Weighted cluster bounds for the attractive Hubbard model on the lattice of corner-sharing octahedra at n = 1

Spin-½ electrons move on an infinite three-dimensional lattice with sites A, B and C in each cell. Each cell's bonds, with the far end's cell offset in brackets, are A–B, A–C, B–C, A–B(1,0,0), A–C(1,0,0), B–A(0,1,0), B–C(0,1,0), C–A(0,0,1), C–B(0,0,1), A–C(1,0,−1), A–B(1,−1,0), B–C(0,1,−1). Each site has eight bonds.

  H = −Σ_bonds t T_ij + Σ_sites U d_i,

with T_ij = Σ_σ (c†_iσ c_jσ + h.c.), n_i = n_i↑ + n_i↓ and d_i = n_i↑ n_i↓. Here t = 1 and U = −4. There is n = 1 electron per site, and e is the ground-state energy per site. How well do clusters of 2 to 9 sites, and stars, bound e from below?

Bounds are rounded outwards (lower ones down, upper ones up), and levels are rounded down unless marked “about”; a tiny safety margin can shift even round values. Unless stated otherwise, gaps and percentages come from the printed numbers.

Single bonds. Sharing each site's terms equally among its bonds writes H as a sum of two-site operators h.
  12 per cell: h = −T_12 − 0.5(d_1 + d_2). Its covalent and even ionic singlets form [[0, −2], [−2, −0.5]]. With N = 0 to 4 electrons the lowest levels are 0, −1, −0.25 − 0.25√65 ≥ −2.2656, −1.5 and −1.
A bond holds N = 2 on average, and that level lies on the levels' lower convex hull, so e ≥ 4 × [−2.2656] = −9.0624.

Stars. Give each site its own terms, with μ = −2, and half of each of its bonds. Its neighbours then enter through a single orbital 2, with hopping ½√(Σt²).
  Σt² = 8 × 1², so h = −√2 T_12 − 4 d_1 + 2 n_1, with lowest levels 0, 1 − √3 ≥ −0.7321, −2, 1 − √3 ≥ −0.7321 and 0 for N = 0 to 4.
So e ≥ [3 × (−2.0000) − 2 × 3]/3 = −4.0000.

Upper bounds come from trial states. Uncorrelated sites, filled at random so as to minimize just the on-site terms, have energy −2. A BCS state (on-site pair amplitudes up to 0.29) gives e ≤ −3.3293. Separate rods holding 9/16 of the bonds, in matrix-product states of bond dimension 50, give e ≤ −2.8734. A gap is the distance from a lower bound to −3.3293, relative to the energy −2 + 3.3293 = 1.3293 gained over the uncorrelated sites.

Anderson's clusters. Averaging a ground state over the lattice's symmetries keeps its energy and gives equivalent terms equal means. All sites are equivalent. So if a cluster operator h has the same total coefficient, for each type of term, as one cell of H − μ Σ n_i, then 3e − 3μ = ⟨h⟩, which is at least the lowest level λ of h over all sectors of particle number and Sᶻ. Each bound has its own best μ, and a cluster's means refer to a mixture of the lowest states of h with the right density. The table gives the lower bound on e when each total is shared equally, and when the shares are optimized. Sites are named by position, so B100 is site B of cell (1,0,0).
row | sites | shape | bonds | largest sector | equal weights | optimized | gap | seconds
(a) | A000 B000 C000 | triangle | 3 | 9 | −5.3826 | −5.3826 | 154% | <0.1
(b) | A011 B101 C110 A111 | two triangles | 5 | 36 | −5.3224 | −4.8747 | 116% | <0.1
(c) | A011 B101 C110 A111 B111 | four triangles | 8 | 100 | −4.5297 | −4.3160 | 74% | 0.2
(d) | A011 B101 C110 A111 B111 C111 | eight triangles | 12 | 400 | −4.0092 | −4.0092 | 51% | 0.3
(e) | A011 B011 B101 C110 A111 B111 C111 | eight triangles, one dangling site | 13 | 1225 | −4.2036 | −3.9871 | 49% | 1
(f) | A011 B011 C011 B101 C110 B111 C111 | five triangles | 11 | 1225 | −4.7119 | −4.2368 | 68% | 1
(g) | A011 B011 A021 B101 C110 A111 B111 C111 | eight triangles, four 4-rings | 15 | 4900 | −4.2976 | −3.9709 | 48% | 8
(h) | A010 A011 B100 B101 A110 B110 C110 A111 | six triangles | 13 | 4900 | −4.5715 | −4.1768 | 64% | 7
(i) | A011 A012 B101 B102 C110 A111 B111 C111 A112 | ten triangles | 17 | 15876 | −4.2543 | −3.9284 | 45% | 39
(j) | A010 A011 B100 B101 A110 B110 C110 A111 B111 | eight triangles | 16 | 15876 | −4.3264 | −4.0001 | 50% | 40
With equal weights (e), (f), (g), (h), (i) and (j) each lose to some smaller cluster. Optimized, (e) with 7 sites beats every equal-weight row.

Number the sites as listed, from 1. Row (b) has bonds 12 13 23 24 34. Its optimized weights, at μ = −0.5, round to
  h = −9.32(T_12 + T_13 + T_24 + T_34)/4 − 2.68 T_23 − 1.71(d_1 + d_4)/2 − 10.29(d_2 + d_3)/2 + 0.6(n_1 + n_4)/2 + 0.9(n_2 + n_3)/2.
With 0, 1, 2, … electrons the lowest levels are about 0.00, −5.79, −13.01, −12.84, −13.124, −12.86, −13.101, −10.81, −9.00. The proved minimum gives e ≥ [−13.1241 − 0.5 × 3]/3 = −4.8747.

Row (c) has bonds 12 13 15 23 24 34 35 45. Its optimized weights, at μ = −1.29, round to
  h = −6.15(T_12 + T_15 + T_24 + T_45)/4 − 5.85(T_13 + T_23 + T_34 + T_35)/4 − 7.1(d_1 + d_2 + d_4 + d_5)/4 − 4.9 d_3 + 3.07(n_1 + n_2 + n_4 + n_5)/4 + 0.8 n_3.
The levels are about 0.00, −4.07, −8.97, −8.51, −9.077, −8.56, −9.079, −8.40, −8.93, −6.33, −4.26. The proved minimum gives e ≥ [−9.0787 − 1.29 × 3]/3 ≥ −4.3163. A separate certificate, not shown, has less rounded coefficients, and its own minimum over all particle numbers gives −4.3160.

Row (g) has bonds 12 14 15 17 18 23 37 45 46 48 56 57 67 68 78. In its certificate, at μ = −1.7, h is the sum over rows of the coefficient times the average of the operators.
operators | equal share | mean at equal shares (uncertified) | optimized coefficient, rounded
T_ij, total −12:
  T_12, T_37 | 2/15 | 1.33 | −0.34
  T_14, T_67 | 2/15 | 0.97 | −1.98
  T_15, T_18, T_57, T_78 | 4/15 | 0.57 | −4.01
  T_17 | 1/15 | −0.07 | −1.1
  T_23 | 1/15 | 0.95 | 0
  T_45, T_48, T_56, T_68 | 4/15 | 0.74 | −3.66
  T_46 | 1/15 | 0.47 | −0.91
d_i, total −12:
  d_1, d_7 | 1/4 | 0.26 | −5.55
  d_2, d_3 | 1/4 | 0.39 | 0.12
  d_4, d_6 | 1/4 | 0.13 | −3.65
  d_5, d_8 | 1/4 | 0.52 | −2.92
n_i, total 5.1:
  n_1, n_7 | 1/4 | 0.90 | 2.43
  n_2, n_3 | 1/4 | 1.13 | −0.07
  n_4, n_6 | 1/4 | 0.60 | 1.5
  n_5, n_8 | 1/4 | 1.38 | 1.24
The levels are about 0.00, −3.03, −6.47, −6.53, −6.70, −6.74, −6.805, −6.814, −6.821, −6.809, −6.787, −6.75, −6.71, −5.11, −4.29, −2.71, −1.80. The proved minimum gives e ≥ [−6.8211 − 1.7 × 3]/3 = −3.9737. A separate certificate with less rounded coefficients gives −3.9709. Equal weights let ⟨T_12⟩ exceed ⟨T_17⟩ by 1.40, and the optimum brings both to about 0.64.

Reweighting (g) gains 0.3267, or 34% of its gap at equal weights. By the unrounded bounds of separate runs, reweighting only T_ij gives 62% of that gain, only d_i gives 18% and only n_i gives 18%. Reweighting all but T_ij gives 22%, all but d_i gives 69% and all but n_i gives 73%.

The gap 0.6416 of (g) splits among the terms of H by the difference of their uncertified means:
term | coefficient per site | mean in the bound | in the best trial state | part of the gap
T_ij | −4 | 0.63919 | 0.49807 | 0.5645
d_i | −4 | 0.35351 | 0.33426 | 0.0770
These approximate parts add up to 0.6415.

Result: −3.9284 ≤ e ≤ −3.3293, a gap of 45%. The lower bound comes from row (i), by a separate certificate that is not shown.